Choosing N-representability conditions beyond P, Q and G: 5 electrons in 6 orbitals of CaBe⁻ at 2.26 Å

CaBe⁻, with its nuclei 2.26 Å apart along z. We keep 5 electrons in 6 localized ROHF/def2-SVP orbitals of the doublet, and freeze the other 20. Filled in the mean field: 1 = s(Ca), 2 = σ(Ca–Be). Half filled: 3 = πx(Ca–Be). Empty: 4 = py(Ca), 5 = πx*(Ca–Be), 6 = σ*(Ca–Be).

H = Σ h_pq E_pq + ½ Σ (pq|rs)(E_pq E_rs − δ_qr E_ps), where E_pq = a_p†a_q + b_p†b_q, and a and b annihilate up and down electrons. Our bounds are for this finite model, defined by these rounded integrals, with h_pq = h_qp, (pq|rs) = (qp|rs) = (rs|pq) and all others zero. All energies are in millihartree.
h11 = −666, h22 = −1096, h33 = −906, h44 = −639, h55 = −648, h66 = −616, h12 = −81, h16 = −58, h26 = 91, h35 = 63
(11|11) = 190, (11|22) = 152, (11|33) = 152, (11|44) = 199, (11|55) = 193, (11|66) = 179, (22|22) = 339, (22|33) = 298, (22|44) = 180, (22|55) = 207, (22|66) = 212, (33|33) = 288, (33|44) = 176, (33|55) = 207, (33|66) = 203, (44|44) = 238, (44|55) = 204, (44|66) = 195, (55|55) = 232, (55|66) = 199, (66|66) = 199
(12|12) = 5, (13|13) = 5, (14|14) = 43, (15|15) = 37, (16|16) = 24, (23|23) = 60, (24|24) = 4, (25|25) = 10, (26|26) = 23, (34|34) = 3, (35|35) = 28, (36|36) = 14, (45|45) = 13, (46|46) = 20, (56|56) = 17
(11|12) = 5, (11|16) = −11, (11|26) = 2, (11|35) = 11, (22|12) = 15, (22|16) = 24, (22|26) = −53, (22|35) = −47, (33|12) = 14, (33|16) = 24, (33|26) = −35, (33|35) = −35, (44|12) = 10, (44|16) = 6, (44|26) = 1, (44|35) = 11, (55|12) = 9, (55|16) = 6, (55|26) = −11, (55|35) = 2, (66|12) = 10, (66|16) = 2, (66|26) = −13, (66|35) = −5
(12|16) = 5, (12|26) = −1, (12|35) = 2, (13|15) = 9, (13|23) = 8, (13|25) = 1, (13|36) = 6, (13|56) = 7, (14|24) = 5, (14|46) = 16, (15|23) = 14, (15|25) = −1, (15|36) = 12, (15|56) = 11, (16|26) = −1, (23|25) = −19, (23|36) = 3, (23|56) = 22, (24|46) = 6, (25|36) = 6, (25|56) = −4, (26|35) = 21, (34|45) = 5, (36|56) = 7

How cheaply can we bound the energy E of the lowest doublet to within 0.2? The variational 2-RDM (two-electron reduced density matrix) lower bound, or bootstrap, is a semidefinite program. Its unknowns are the one- and two-body moments (expectation values), and it minimizes ⟨H⟩ under conditions that the true state meets. The moments that it finds, the minimizer, need not be those of any state. They can be taken real, and averaged over spin rotations and the changes of orbitals' signs that leave H unchanged. For an open shell, averaging over rotations makes the program smaller but the bound weaker. We start with the sum rules ⟨N⟩ = 5, ⟨E_pq N⟩ = 5⟨E_pq⟩ and ⟨S²⟩ = ¾, and with ⟨O†O⟩ ≥ 0 for every O that removes two electrons (the P condition), adds two (Q) or moves one (G). At each step we try further conditions, going on to larger ones, up to a limit, if none gains much. We shortlist them by their results, and from that list keep the cheapest that meets the target, or else the cheapest that gains at least two thirds as much as the best.

For orbital 1, say, α1 = a1†a1, β1 = b1†b1, α1′ = 1 − α1, n1 = E11, m1 = 2 − n1, q1 = n1 − 1, S1 is its spin, and s1 and d1 project on single and double occupation. A configuration lists the number of electrons in each orbital. The upper bound comes from a trial state, here the lowest doublet eigenvector, at −2484.486. Its main configurations, with their weights rounded down, are 221000 95.2%, 021200 2.1%, 021020 0.77%, 112010 0.30%, 121001 0.28%, 021002 0.24%. Numbers are computed in floating point unless they are called proved. Proved bounds are rounded outwards. Unproved energies and gains can be off by 1 in their last digit, as we round them so that they add up. Working uses the printed numbers, an expectation value given without working uses the unrounded moments, and a 0 may be a small number rounded.

Step 1. P, Q and G give −2489.779, which leaves a gap of 5.293. We show a few of the moments, rounded, in units of 10⁻⁴. We mostly pick ones that differ a lot from the trial state's, or that a test below depends on.
moment | meaning | trial state | minimizer
d4 | py(Ca) doubly occupied | 213 | 235
m1m2 | holes in s(Ca) times holes in σ(Ca–Be) | 43 | 367
m2n6 | holes in σ(Ca–Be) times electrons in σ*(Ca–Be) | 71 | 398
S3·S4 | spin correlation of πx(Ca–Be) and py(Ca) | 0 | 96
S4·S6 | spin correlation of py(Ca) and σ*(Ca–Be) | 0 | 8
E32E52 | electrons from σ(Ca–Be) to πx(Ca–Be) and from σ(Ca–Be) to πx*(Ca–Be) | 490 | 840
E62E53 | electrons from σ(Ca–Be) to σ*(Ca–Be) and from πx(Ca–Be) to πx*(Ca–Be) | −670 | −1405
Against the trial state, the minimizer changes the terms of H that move no electrons by +7.48. Among the others, it saves most on moving two electrons from σ(Ca–Be) and πx(Ca–Be) to πx*(Ca–Be) and σ*(Ca–Be) (−3.18), then two electrons from σ(Ca–Be) to πx(Ca–Be) and πx*(Ca–Be) (−1.33), then a pair from s(Ca) to σ*(Ca–Be) (−1.14).

To find the numbered tests, we scan thousands of simple inequalities at the minimizer, and pick a few that it breaks, favouring short ones with a large estimated gain. For contrast, we sometimes add one that it meets.

(1) An odd number of electrons in πx(Ca–Be) leaves a net spin. With Y = q3 and T = S3 − 2 S4, Y + 2Tz is odd, so its square is at least 1, and averaging over rotations gives 3Y² + 4T² ≥ 3.
⟨Y²⟩ = ⟨1 − s3⟩ = 10000 − 9805 = 195
⟨T²⟩ = ⟨¾ s3 + 3 s4 − 4 S3·S4⟩ = ¾(9805) + 3(16) − 4(96) ≈ 7018
⟨3Y² + 4T² − 3⟩ = 3(195) + 4(7018) − 30000 = −1343, which is impossible. The trial state gives 0.

(2) While py(Ca) holds one electron, the other orbitals have spin 0 or 1, to make ½ in all. Then S4·S = ½(S² + S4² − (S − S4)²) is ¾ or −¼. So S4·S ≤ ¾ s4.
⟨S4·S⟩ = ⟨¾ s4 + S1·S4 + S2·S4 + S3·S4 + S4·S5 + S4·S6⟩ = ¾(16) + 3 + (−3) + 96 + 1 + 8 = 117
⟨¾ s4 − S4·S⟩ = ¾(16) − 117 = −105, which is impossible. The trial state gives 0.

Erdahl's T1 condition is ⟨O†O + OO†⟩ ≥ 0 for any sum O of products of three annihilators. The three-body terms cancel. T2 is like T1, but for products of a creator followed by two annihilators. Braces limit O to some orbitals. Three sets in braces give the orbitals for each of O's three factors. The Brillouin conditions are ⟨[H, E_pq]⟩ = 0, which holds in any eigenstate.
A condition's cost is its number of Lagrange multipliers: one for an equation or inequality, and r(r + 1)/2 for each spin block with r rows, which makes 2034 for P, Q and G. Its least eigenvalue is that of its matrix at the current minimizer, in the moments' units, with a row for each distinct product of operators. Its gain is the rise in the bound when we add it and solve again.
To search for good orbitals for a type of condition, we estimate the gains of many choices, solve with up to three of the most promising, and list the best. Other candidates may just take the orbitals of a numbered test. In all we solve with 15 conditions, and list 7.
condition | cost | least eigenvalue | gain
(2) for every choice of orbitals | 6 | – | 0.163
Brillouin conditions | 15 | – | 0.000
(1) for every choice of orbitals | 30 | – | 0.098
T1 on {2,3,5} | 37 | −37 | 0.094
T1 on {2}{2,3,5}{1,3,5,6} | 151 | −48 | 0.772
T2 on {1,2,5} | 423 | −50 | 0.203
T2 on {2,3,5,6}†{2,6}{5,6} | 484 | −48 | 0.400
Nothing comes from the Brillouin conditions, since P, Q and G are the same in any orbitals, so that no rotation of the minimizer can lower its energy. We keep T1 on {2}{2,3,5}{1,3,5,6}, and the gap falls to 4.521.

Step 2.
moment | meaning | trial state | minimizer
d4 | py(Ca) doubly occupied | 213 | 234
m1m2 | holes in s(Ca) times holes in σ(Ca–Be) | 43 | 367
S3·S4 | spin correlation of πx(Ca–Be) and py(Ca) | 0 | 100
S4·S6 | spin correlation of py(Ca) and σ*(Ca–Be) | 0 | 11
E62E53 | electrons from σ(Ca–Be) to σ*(Ca–Be) and from πx(Ca–Be) to πx*(Ca–Be) | −670 | −1344

(3) Let T = S2 + S4 + S6, the spin of σ(Ca–Be), py(Ca) and σ*(Ca–Be), and X = s6 − s2 − s4. If just 6 is singly occupied, X = 1 and a spin is left over, so T² ≥ ¾. Otherwise X ≤ 0. So T² ≥ ¾X.
⟨T² − ¾X⟩ = ⟨(3/2) s2 + (3/2) s4 + 2 S2·S4 + 2 S2·S6 + 2 S4·S6⟩ = (3/2)(58) + (3/2)(11) + 2(−12) + 2(−40) + 2(11) = 21.5, so it holds. The trial state gives 55.

(4) The spin of σ*(Ca–Be) can couple to py(Ca) only while that holds one electron, and S4·S6 is −¾ in a singlet and ¼ in a triplet. So S4·S6 ≤ ¼ s4.
⟨¼ s4 − S4·S6⟩ = ¼(11) − 11 = −8.25, which is impossible. The trial state gives 0.

(5) An odd number of electrons in πx(Ca–Be) leaves a net spin. With Y = q3 and T = S3 − 2 S4 + 2 S6, Y + 2Tz is odd, so 3Y² + 4T² ≥ 3.
⟨Y²⟩ = ⟨1 − s3⟩ = 10000 − 9837 = 163
⟨T²⟩ = ⟨¾ s3 + 3 s4 + 3 s6 − 4 S3·S4 + 4 S3·S6 − 8 S4·S6⟩ = ¾(9837) + 3(11) + 3(96) − 4(100) + 4(−35) − 8(11) ≈ 7071
⟨3Y² + 4T² − 3⟩ = 3(163) + 4(7071) − 30000 = −1227, which is impossible. The trial state gives 909.

We can ask that a few orbitals have a positive reduced density matrix, with only the electron numbers and spins that the other orbitals can complete. Its higher moments are new unknowns, shared with any other condition on those orbitals. A density matrix has a row for each allowed state. Higher moments are chosen to make the least eigenvalue as large as possible, even where kept conditions share them.
We solve with 15 conditions, and list 10.
condition | cost | least eigenvalue | gain
Brillouin conditions | 15 | – | 0.002
density matrix of {4,6} | 15 | −4.3 | 0.018
(4) for every choice of orbitals | 30 | – | 0.114
(3) for every choice of orbitals | 60 | – | 0.000
T2 on {1,5,6}†{3}{5,6} | 99 | −35 | 0.104
density matrix of {3,4,6} | 104 | −12 | 0.077
T1 on {2,3,5,6} | 220 | −59 | 0.304
T2 on {3,4,5} | 423 | −133 | 0.118
T1 on {2,3}{2,5,6}{1,3,5,6} | 480 | −91 | 0.831
T2 on {2,3,5,6}†{2,6}{5,6} | 484 | −29 | 0.201
We keep T1 on {2,3}{2,5,6}{1,3,5,6}, and the gap falls to 3.690.

Step 3.
moment | meaning | trial state | minimizer
d4 | py(Ca) doubly occupied | 213 | 239
m1m2 | holes in s(Ca) times holes in σ(Ca–Be) | 43 | 317
S1·S3 | spin correlation of s(Ca) and πx(Ca–Be) | −21 | 12
S3·S4 | spin correlation of πx(Ca–Be) and py(Ca) | 0 | 112
E62E53 | electrons from σ(Ca–Be) to σ*(Ca–Be) and from πx(Ca–Be) to πx*(Ca–Be) | −670 | −1174

(6) While πx(Ca–Be) holds one electron, the other orbitals have spin 0 or 1, to make ½ in all. Then S3·S = ½(S² + S3² − (S − S3)²) is ¾ or −¼. So S3·S ≤ ¾ s3.
⟨S3·S⟩ = ⟨¾ s3 + S1·S3 + S2·S3 + S3·S4 + S3·S5 + S3·S6⟩ = ¾(9799) + 12 + (−14) + 112 + (−31) + (−23) ≈ 7405
⟨¾ s3 − S3·S⟩ = ¾(9799) − 7405 ≈ −56, which is impossible. The trial state gives 19.9. Mixing in 56/75.9 ≈ 74% of the trial state would repair it, so alone it can close at most that much of the gap.

(7) This tests the spins and occupations of py(Ca) and πx*(Ca–Be) with the T2 operators u = b4†b3a4, v = α4a5 and w = β4a5, writing (u,v) for ⟨u†v + vu†⟩.
(u,u) = ⟨β3α4β4′ + β3′α4′β4⟩ = ⟨½ n4 − d4 − ⅔ S3·S4⟩ = ½(489) − 239 − ⅔(112) ≈ −69, which is already impossible
(v,v) = ⟨α4α5 + α4α5′⟩ = ⟨½ n4⟩ = ½(489) = 244.5
(w,w) = ⟨β4α5 + β4α5′⟩ = ⟨½ n4⟩ = ½(489) = 244.5
(u,v) = ⟨−a5†b4†b3a4⟩ = ⟨−⅙ E53n4 − ⅓ E43E54⟩ = −⅙(40) − ⅓(−47) = 9
(u,w) = ⟨a5†b4†b3a4⟩ = ⟨⅙ E53n4 + ⅓ E43E54⟩ = ⅙(40) + ⅓(−47) = −9
(v,w) = ⟨α4β4⟩ = ⟨d4⟩ = 239
For O = 4u − v + w, (O,O) = 16(−69) + 244.5 + 244.5 − 8(9) + 8(−9) − 2(239) = −1237, which is impossible. The trial state gives 0.

We solve with 21 conditions, and list 12.
condition | cost | least eigenvalue | gain
(6) alone | 1 | – | 0.124
(7) alone | 1 | – | 0.189
T2 on {4}†{4}{3,5} | 13 | −146 | 0.204
Brillouin conditions | 15 | – | 0.005
T1 on {4}{1,6}{3,5} | 46 | −89 | 0.179
T1 on {1,3,4,6} | 220 | −76 | 0.119
T1 on {2,3,5,6} | 220 | −1.5 | 0.004
T2 on {3,4,5} | 423 | −148 | 0.215
density matrix of {2,3,5,6} | 846 | −1.3 | 1.166
T1 on {1,3,4,5,6} | 875 | −89 | 0.256
T2 on {5,6}†{3,5,6}{1,2,5,6} | 991 | −27 | 0.269
T1 on {3,6}{1,2,3,4,5}{1,2,3,4,5} | 1171 | −82 | 0.777
The last addition has cut the gain of T1 on {2,3,5,6} from 0.304 to 0.004. We keep the density matrix of {2,3,5,6}, and the gap falls to 2.524.

Step 4.
moment | meaning | trial state | minimizer
d4 | py(Ca) doubly occupied | 213 | 243
m1m2 | holes in s(Ca) times holes in σ(Ca–Be) | 43 | 231
S3·S4 | spin correlation of πx(Ca–Be) and py(Ca) | 0 | 101
S4·S6 | spin correlation of py(Ca) and σ*(Ca–Be) | 0 | 16
E62E53 | electrons from σ(Ca–Be) to σ*(Ca–Be) and from πx(Ca–Be) to πx*(Ca–Be) | −670 | −883
Against the trial state, the minimizer changes the terms of H that move no electrons by +4.18. Among the others, it saves most on moving two electrons from σ(Ca–Be) and πx(Ca–Be) to πx*(Ca–Be) and σ*(Ca–Be) (−0.94), then two electrons from s(Ca) and πx(Ca–Be) to πx*(Ca–Be) and σ*(Ca–Be) (−0.71), then a pair from s(Ca) to py(Ca) (−0.71).

(8) W = S2·S4 − S3·S4 vanishes unless py(Ca) has an unpaired electron. If only orbital 2 has one too, W ≥ −¾, and if only 3 has, W ≥ −¼. If both have, W is 0 in the quartet and ±½√3 in the doublets. So, rounding down, W ≥ −⅞ s4.
⟨⅞ s4 + S2·S4 − S3·S4⟩ = ⅞(14) + (−14) − 101 ≈ −103, which is impossible. The trial state gives 0.

(9) Let T = S2 + S4, the spin of σ(Ca–Be) and py(Ca), and R = S − T. They must couple to spin ½, so T·S = ½(S² + T² − R²) is 0 if T² = 0, and otherwise has these ranges: T² = ¾, −¼ to ¾; T² = 2, −½ to 1. So T² − T·S ≥ 0.
⟨T·R⟩ = ⟨S1·S2 + S2·S3 + S2·S5 + S2·S6 + S1·S4 + S3·S4 + S4·S5 + S4·S6⟩ = −17 + (−1) + 10 + (−30) + (−1) + 101 + (−6) + 16 = 72
With T·S = T² + T·R, ⟨T² − T·S⟩ = ⟨−T·R⟩ = −72, which is impossible. The trial state gives 16.3. So alone it can close at most 72/88.3 ≈ 82% of the gap.

Doublet or quartet limits O to that spin.
We solve with 17 conditions, and list 12.
condition | cost | least eigenvalue | gain
(9) alone | 1 | – | 0.042
(8) alone | 1 | – | 0.066
(9) for every choice of orbitals | 15 | – | 0.048
T2 on {3,4} | 39 | −128 | 0.065
T1 on {4}{3,5}{1,2,6} | 99 | −69 | 0.131
(8) for every choice of orbitals | 120 | – | 0.074
T1 on {1,2,4,5} | 220 | −17 | 0.035
density matrix of {1,3,4,5} | 846 | −3.6 | 0.385
T1 on {3,6}{1,2,3,4,5}{1,2,3,4,5} | 1171 | −49 | 0.332
density matrices of {1,3,4,5} and {3,4,5,6} | 1692 | −3.6 | 0.445
all of T1 | 2695 | −69 | 0.760
quartet T2 on {1,2,4,5,6}†{1,3,4,5,6}{2,3,4,5,6} | 2850 | −31 | 0.757
We keep all of T1, and the gap falls to 1.764.

Step 5.
moment | meaning | trial state | minimizer
m1m2 | holes in s(Ca) times holes in σ(Ca–Be) | 43 | 176
m2n4 | holes in σ(Ca–Be) times electrons in py(Ca) | 6 | 114
S3·S4 | spin correlation of πx(Ca–Be) and py(Ca) | 0 | 30
E61 | an electron from s(Ca) to σ*(Ca–Be) | 395 | 407
E62E53 | electrons from σ(Ca–Be) to σ*(Ca–Be) and from πx(Ca–Be) to πx*(Ca–Be) | −670 | −820

We solve with 8 conditions, and list 4.
condition | cost | least eigenvalue | gain
Brillouin conditions | 15 | – | 0.003
T2 on {1,3,6} | 423 | −37 | 0.037
density matrix of {1,3,5,6} | 846 | −1.7 | 0.584
T2 on {1,2,5,6}†{1,3,6}{2,3,5} | 2874 | −67 | 0.287
We keep the density matrix of {1,3,5,6}, and the gap falls to 1.180.

Step 6.
moment | meaning | trial state | minimizer
d4 | py(Ca) doubly occupied | 213 | 223
m1m2 | holes in s(Ca) times holes in σ(Ca–Be) | 43 | 150
m2n4 | holes in σ(Ca–Be) times electrons in py(Ca) | 6 | 98
S4·S6 | spin correlation of py(Ca) and σ*(Ca–Be) | 0 | 12
E62E53 | electrons from σ(Ca–Be) to σ*(Ca–Be) and from πx(Ca–Be) to πx*(Ca–Be) | −670 | −820

(10) W = S4·S5 − 3 S4·S6 vanishes unless py(Ca) has an unpaired electron. If only orbital 5 has one too, W ≥ −¾, and if only 6 has, W ≥ −¾. If both have, W is −½ in the quartet and ½ ± ½√13 in the doublets. So, rounding down, W ≥ −(11/8) s4.
⟨(11/8) s4 + S4·S5 − 3 S4·S6⟩ = (11/8)(13) + (−5) − 3(12) ≈ −23.1, which is impossible. The trial state gives 0.

T2′ extends T2 by letting each of its two squares add its own single annihilators, on any of the same orbitals, to O. Three-positivity is ⟨O†O⟩ ≥ 0 for every O with terms of degree one and three, with the three-body moments as new unknowns.
We solve with 16 conditions, and list 8.
condition | cost | least eigenvalue | gain
(10) for every choice of orbitals | 120 | – | 0.017
density matrix of {1,2,4,6} | 846 | −0.52 | 0.386
three-positivity on {1,4,6} | 1094 | −11 | 0.100
T2 on {1,2,4,6} | 2380 | −16 | 0.092
T2 on {1,2,5,6}†{1,3,6}{2,3,5} | 2874 | −14 | 0.054
three-positivity on {1,2,4,6} | 5732 | −18 | 0.287
T2′ on {1,2,4}†{2,4,5,6}{1,3,4,5,6} | 6468 | −34 | 0.228
T2′ on {1,2,4,5,6}†{1,2,3,4,5}{1,2,3,4,6} | 19503 | −39 | 0.657
We keep T2′ on {1,2,4,5,6}†{1,2,3,4,5}{1,2,3,4,6}, and the gap falls to 0.523.

We stop here, as the conditions have grown too costly.

These six additions cost 24521, and fall short of the target. Leaving out each addition in turn would lose 0.000, 0.000, 0.314, 0.031, 0.159 and 0.657. For comparison, P, Q and G would leave 2.466 with all of T1 at a cost of 2695, or 0.225 with all of T2′ at a cost of 30201.

For the member of the multiplet with Sz = S, which S₊ annihilates, instead of the average over rotations, P, Q and G alone would cost 5772 and leave an energy gap of 1.986.

For the conditions that we kept, the Lagrange multipliers write H as a constant plus terms with nonnegative expectation values (a sum-of-squares certificate, too long to print). Rounding them and the trial state, checking in exact arithmetic and rounding the result outwards proves −2485.009 ≤ E ≤ −2484.485.
Evaluating the certificate in the trial state shows where the remaining gap is, rounded so as to add up: 0.018 in P, 0.020 in Q, 0.103 in G, 0.042 in the density matrix of {2,3,5,6}, 0.022 in all of T1, 0.047 in the density matrix of {1,3,5,6} and 0.271 in T2′ on {1,2,4,5,6}†{1,2,3,4,5}{1,2,3,4,6}. The other conditions have under 0.001 each.